Density-matrix bounds for triplet AlH₂⁻ as H1–Al–H2 bends, (6e, 6o)

The model geometry, chosen for the triplet, is C2v, with these bond lengths in Å: each Al–H 1.64. Angle: H1–Al–H2 118°. From there the angle H1–Al–H2 is set to θ = 90°, 105°, 120°, 135°, 150°, 165° and 180°. At each point H is the Coulomb Hamiltonian of 6 electrons in the 6 natural orbitals of a ³B₁ CASSCF/cc-pVDZ solution, with 5 inner orbitals (3 a₁, 1 b₁, 1 b₂) kept full. This finite model is defined by its integrals in double precision, and its lower bounds say nothing about the continuum.

Orbitals at 120° (C2v labels; main atomic weights):
1 (a₁): σ(Al–H); H 1s 53%, Al 3s 41%
2 (b₂): σ(Al–H); H 1s 62%, Al 3p 37%
3 (a₁): on Al; Al 3p 59%, Al 3s 32%
4 (b₁): Al 3pπ
5 (a₁): σ*(Al–H); H 1s 39%, Al 3p 31%
6 (b₂): σ*(Al–H); Al 3p 56%, H 1s 35%

E(θ) is H's lowest triplet eigenvalue, in millihartree (mEh) from −243.017 hartree. The correlation energy will mean its depth below Φ, the high-spin determinant of these orbitals with most weight in that state. How do the lower bounds hold up along this path, and what do they prove about its shape?

Energy bounds are rounded outwards (lower ones down, upper ones up). The gaps and percentages that follow come from the printed numbers, and are rounded up where marked ≤.

⟨H⟩ is linear in the one- and two-electron density matrices (the moments), so its minimum under conditions that every state obeys is a lower bound, here certified in interval arithmetic. The minimizing moments are called the optimum. With annihilators a, occupations n = a†a and their total N, ⟨B†B⟩ ≥ 0 for any linear combination B of monomials aa (D), a†a† (Q) or a†a (G). For aaa (T1) or a†aa (T2), the three-electron terms cancel in ⟨B†B + BB†⟩ ≥ 0. With S_z = S = 1, the sum rules are ⟨X(N↑ − 4)⟩ = ⟨X(N↓ − 2)⟩ = ⟨XS₊⟩ = 0 for X = 1 or a†a.

Full CI gives the trial state Ψ (³B₁), which is numerically exact, so the gaps below are the lower bounds' own slack.
θ | natural occupations | weight of Φ | correlation energy | E ≤
90° | 1.98 1.97 1.00 1.00 0.03 0.02 | 0.97 | 30.5 | −17.854
105° | 1.98 1.97 1.00 1.00 0.03 0.02 | 0.97 | 29.3 | −27.195
120° | 1.98 1.97 1.00 1.00 0.03 0.02 | 0.97 | 29.3 | −29.319
135° | 1.98 1.97 1.00 1.00 0.03 0.02 | 0.97 | 30.3 | −25.375
150° | 1.97 1.97 1.00 1.00 0.04 0.02 | 0.97 | 32.5 | −16.278
165° | 1.97 1.96 1.00 1.00 0.06 0.02 | 0.96 | 36.4 | −3.344
180° | 1.95 1.95 1.00 1.00 0.08 0.02 | 0.93 | 44.5 | 6.872

Lower bounds, with each gap as a share of the correlation energy:
θ | DQ | DQG | DQG+T1 | DQG+T1+T2
90° | −29.02 (37%) | −18.482 (2.1%) | −17.926 (0.24%) | −17.855 (≤ 0.0033%)
105° | −38.25 (38%) | −27.903 (2.4%) | −27.249 (0.18%) | −27.197 (≤ 0.0069%)
120° | −40.07 (37%) | −30.048 (2.5%) | −29.381 (0.21%) | −29.321 (≤ 0.0069%)
135° | −35.76 (34%) | −26.118 (2.5%) | −25.455 (0.26%) | −25.377 (≤ 0.0067%)
150° | −26.51 (31%) | −16.991 (2.2%) | −16.366 (0.27%) | −16.280 (≤ 0.0062%)
165° | −13.81 (29%) | −4.008 (1.8%) | −3.433 (0.24%) | −3.347 (0.0082%)
180° | −5.35 (27%) | 6.184 (1.5%) | 6.775 (0.22%) | 6.871 (≤ 0.0023%)
mean seconds | 0.09 | 0.2 | 0.3 | 1.5

Next is the DQG optimum, uncertified. An eigenvalue is the least value of a condition's mean square over B with coefficients of norm 1 (– if above −10⁻⁵).
θ | DQG gap | largest difference from Ψ's occupations | T1 eigenvalue | T2 eigenvalue | gap closed by T1
90° | 0.628 | 0.0015 | −0.0016 | −0.0026 | 89%
105° | 0.708 | 0.0013 | −0.0018 | −0.0031 | 92%
120° | 0.729 | 0.0011 | −0.0019 | −0.0029 | 91%
135° | 0.743 | 0.0011 | −0.0018 | −0.0025 | 89%
150° | 0.713 | 0.0013 | −0.0018 | −0.0027 | 88%
165° | 0.664 | 0.0015 | −0.0018 | −0.0030 | 87%
180° | 0.688 | 0.0021 | −0.0026 | −0.0046 | 86%

At 120°, Ψ has the leading weights |221100⟩ 0.974, |111111⟩ 0.0077, |201120⟩ 0.0046 (digits are occupations of that point's natural orbitals, in order). The DQG optimum violates T1, for example on orbitals 2 [σ(Al–H)], 3 [on Al] and 5, 6 [σ*(Al–H)]. Take B₁ = a₆↓a₃↓a₂↑ and B₂ = a₆↓a₅↓a₂↑ (braces are anticommutators).
rounded mean of | Ψ | DQG
{B₁†, B₁} = n₂↑n₃↓n₆↓ + (1−n₂↑)(1−n₃↓)(1−n₆↓) = 1 − n₂↑ − n₃↓ − n₆↓ + n₂↑n₃↓ + n₂↑n₆↓ + n₃↓n₆↓ | 0.0067 | 0.0049
{B₂†, B₂} = n₂↑n₅↓n₆↓ + (1−n₂↑)(1−n₅↓)(1−n₆↓) | 0.0029 | 0.0034
{B₁†, B₂} = [n₂↑n₆↓ − (1−n₂↑)(1−n₆↓)]a†₃↓a₅↓ = −(1 − n₂↑ − n₆↓)a†₃↓a₅↓ | 0.0043 | 0.0049
In the last column the cross term's size exceeds the Cauchy–Schwarz limit √(0.0049×0.0034) = 0.0041. For B = B₁ − B₂, ⟨B†B + BB†⟩ = 0.0049 + 0.0034 − 2×0.0049 = −0.0015, against 0.0010 in Ψ. Alone, this 2×2 block gives E ≥ −30.022, closing 3.6% of the gap.

That optimum also violates T2, for example on orbitals 2 [σ(Al–H)] and 4 [Al 3pπ]. For B = a†₂↑a₄↓a₄↑, {B†, B} = (1−n₂↑)n₄↑n₄↓ + n₂↑(1−n₄↑)(1−n₄↓) = n₂↑ − n₂↑n₄↑ − n₂↑n₄↓ + n₄↑n₄↓ has the rounded mean 0.00000 in Ψ, but −0.00020 in that optimum. Alone, this inequality gains next to nothing.

At 135°, where the DQG gap is largest in mEh, Ψ has the leading weights |221100⟩ 0.972, |111111⟩ 0.0082, |201120⟩ 0.0056. The DQG optimum violates T1, for example on orbitals 2 [σ(Al–H)], 3 [on Al] and 5, 6 [σ*(Al–H)]. Take B₁ = a₆↓a₃↓a₂↑ and B₂ = a₆↓a₅↓a₂↑.
rounded mean of | Ψ | DQG
{B₁†, B₁} = n₂↑n₃↓n₆↓ + (1−n₂↑)(1−n₃↓)(1−n₆↓) = 1 − n₂↑ − n₃↓ − n₆↓ + n₂↑n₃↓ + n₂↑n₆↓ + n₃↓n₆↓ | 0.0079 | 0.0067
{B₂†, B₂} = n₂↑n₅↓n₆↓ + (1−n₂↑)(1−n₅↓)(1−n₆↓) | 0.0027 | 0.0032
{B₁†, B₂} = [n₂↑n₆↓ − (1−n₂↑)(1−n₆↓)]a†₃↓a₅↓ = −(1 − n₂↑ − n₆↓)a†₃↓a₅↓ | −0.0044 | −0.0051
In the last column the cross term's size exceeds the Cauchy–Schwarz limit √(0.0067×0.0032) = 0.0046. For B = 2B₁ + 3B₂, ⟨B†B + BB†⟩ = 4×0.0067 + 9×0.0032 − 12×0.0051 = −0.0056, against 0.0031 in Ψ. Alone, this 2×2 block gives E ≥ −26.102, closing 2.2% of the gap.

That optimum also violates T2, for example on orbitals 3 [on Al] and 5, 6 [σ*(Al–H)]. Take B₁ = a†₆↑a₆↓a₃↓ and B₂ = a†₆↑a₆↓a₅↓.
rounded mean of | Ψ | DQG
{B₁†, B₁} = n₃↓(1−n₆↑)n₆↓ + (1−n₃↓)n₆↑(1−n₆↓) = n₆↑ − n₃↓n₆↑ + n₃↓n₆↓ − n₆↑n₆↓ | 0.0055 | 0.0044
{B₂†, B₂} = n₅↓(1−n₆↑)n₆↓ + (1−n₅↓)n₆↑(1−n₆↓) | 0.0018 | 0.0011
{B₁†, B₂} = [(1−n₆↑)n₆↓ − n₆↑(1−n₆↓)]a†₃↓a₅↓ = −(n₆↑ − n₆↓)a†₃↓a₅↓ | −0.0024 | −0.0026
In the last column the cross term's size exceeds the Cauchy–Schwarz limit √(0.0044×0.0011) = 0.0022. For B = B₁ + 2B₂, ⟨B†B + BB†⟩ = 0.0044 + 4×0.0011 − 4×0.0026 = −0.0016, against 0.0031 in Ψ. Alone, this 2×2 block gives E ≥ −26.111, closing 0.9% of the gap.

At 180°, Ψ has the leading weights |221100⟩ 0.935, |211110⟩ 0.025, |021120⟩ 0.015. The DQG optimum violates T1, for example on orbitals 1, 2 [σ(Al–H)] and 5, 6 [σ*(Al–H)]. Take B₁ = a₆↑a₁↓a₁↑ and B₂ = a₆↑a₅↑a₂↓.
rounded mean of | Ψ | DQG
{B₁†, B₁} = n₁↑n₁↓n₆↑ + (1−n₁↑)(1−n₁↓)(1−n₆↑) = 1 − n₁↑ − n₁↓ − n₆↑ + n₁↑n₁↓ + n₁↑n₆↑ + n₁↓n₆↑ | 0.0158 | 0.0154
{B₂†, B₂} = n₂↓n₅↑n₆↑ + (1−n₂↓)(1−n₅↑)(1−n₆↑) | 0.0064 | 0.0048
{B₁†, B₂} = [n₆↑ + (1−n₆↑)]a†₁↑a†₁↓a₅↑a₂↓ = a†₁↑a†₁↓a₅↑a₂↓ | −0.0097 | −0.0108
In the last column the cross term's size exceeds the Cauchy–Schwarz limit √(0.0154×0.0048) = 0.0086. For B = B₁ + 2B₂, ⟨B†B + BB†⟩ = 0.0154 + 4×0.0048 − 4×0.0108 = −0.0086, against 0.0026 in Ψ. Alone, this 2×2 block, the better of two tried, gives E ≥ 6.241, closing 8.3% of the gap.

One point's lower bound and another's upper bound enclose E(180°) − E(120°), which the trial energies put at 36.191.
conditions | at least | at most | width over that
DQG | 6.184 − (−29.319) = 35.503 | 6.872 − (−30.048) = 36.92 | 3.9%
DQG+T1 | 6.775 − (−29.319) = 36.094 | 6.872 − (−29.381) = 36.253 | 0.44%
DQG+T1+T2 | 6.871 − (−29.319) = 36.19 | 6.872 − (−29.321) = 36.193 | 0.0083%
DQG proves that 120° is the lowest of these points in this orbital space, whereas DQ cannot rule out 105° or 135°.